Temple and Schur bounds for Mn₄ as a square with coupled diagonals

All 4 sites are Mn³⁺ (s = 2). H = Σ J Sᵢ·Sⱼ over 6 bonds (model values, cm⁻¹):
J = 16 on 2–3
J = 12 on 1–2, 1–4
J = 10 on 3–4
J = 4 on 2–4
J = 3 on 1–3
Bound E(S), the lowest energy of total spin S, and find the ground state's spin.

Bounds are rounded outwards (lower ones down, upper ones up), and the squared elements w and the terms of Schur's sum are rounded up. Errors and differences come from the printed numbers.

With S(…) summing spins, H is H₀ = 3 S₁·S₃ + 4 S₂·S₄ + 12 S(1,3)·S(2,4) plus V = 4 S₂·S₃ − 2 S₃·S₄. If S(1,3) and S(2,4) have spins a and b, H₀ has Kambe's levels ε = −4.5 a(a+1) − 4 b(b+1) + 6 S(S+1) − 42. Piece by piece,
  4 S₂·S₃ ≥ −4×2×(2 + 1) = −24
  −2 S₃·S₄ ≥ −2×2×2 = −8
So V ≥ −24 − 8 = −32.

By Weyl, a sector's nth level is at least its nth ε − 32; ρ is this bound for n = 2. Its first Kambe state has ⟨H⟩ = η ≥ E, where each bond of V adds J × projection factors × the dot product of the groups it joins. V's squared elements w to other states follow from 6j symbols, and only nonzero ones are listed. Temple gives E ≥ η − Σw/(ρ − η) if η < ρ. The Schur complement gives E ≥ L if L < ρ and Σ w/(ε − 32 − L) ≤ η − L.

S = 0, 5 multiplets: (a, b) = (4, 4) at ε = −212, (3, 3) at −144, (2, 2) at −93, (1, 1) at −59, …
  η = −212 + 4×(1/2)×(1/2)×(−20) − 2×(1/2)×(1/2)×(−20) = −222, and ρ = −176.
  To (3, 3) at −144: w = (4 + 2)²×9/7 < 46.29
  Temple: E ≥ −222 − 46.29/46 ≥ −223.007.
  Schur: L = −222.986 works, as 46.29/46.986 ≤ 0.9852 ≤ 0.986.

S = 1, 12 multiplets: (a, b) = (4, 4) at ε = −200, (4, 3) at −168, (3, 4) at −164, (3, 3) at −132, …
  η = −200 + 4×(1/2)×(1/2)×(−19) − 2×(1/2)×(1/2)×(−19) = −209.5, and ρ = −200.
  To (4, 3) at −168: w = (4 + 2)²×5/16 = 11.25
  To (3, 4) at −164: w = (4 − 2)²×5/16 = 1.25
  To (3, 3) at −132: w = (4 + 2)²×135/112 < 43.4
  Temple: E ≥ −209.5 − 55.9/9.5 ≥ −215.385.
  Schur: L = −211.476 works, as 11.25/11.476 + 1.25/15.476 + 43.4/47.476 ≤ 0.9804 + 0.0808 + 0.9142 = 1.9754 ≤ 1.976.

Diagonalization certifies −222.64770 ≤ E(0) ≤ −222.64769. Errors from that upper end, relative to η − E ≈ −222 + 222.64769 = 0.64769, with Schur and Ritz keeping the lowest Kambe states exactly:
  Weyl: ≥ −244 (3297%)
  Temple: ≥ −223.007 (55%)
  1 state: ≥ −222.986 (52%), ≤ −222 (100%)
  2 states: ≥ −222.6507 (0.46%), ≤ −222.637 (1.7%)
  3 states: ≥ −222.64773 (<0.01%), ≤ −222.64755 (0.022%)
Second-order perturbation theory, −222 − 46.29/68 ≈ −222.681, is too low by 5.1% of η − E.

For other spins Weyl gives E(2) ≥ −208 from (4, 4), E(3) ≥ −172 from (4, 4), E(4) ≥ −124 from (4, 4), and no less for the rest. So S = 0 is lowest, by between −211.476 + 222.64769 = 11.17169 and −209.5 + 222.6477 = 13.1477 cm⁻¹.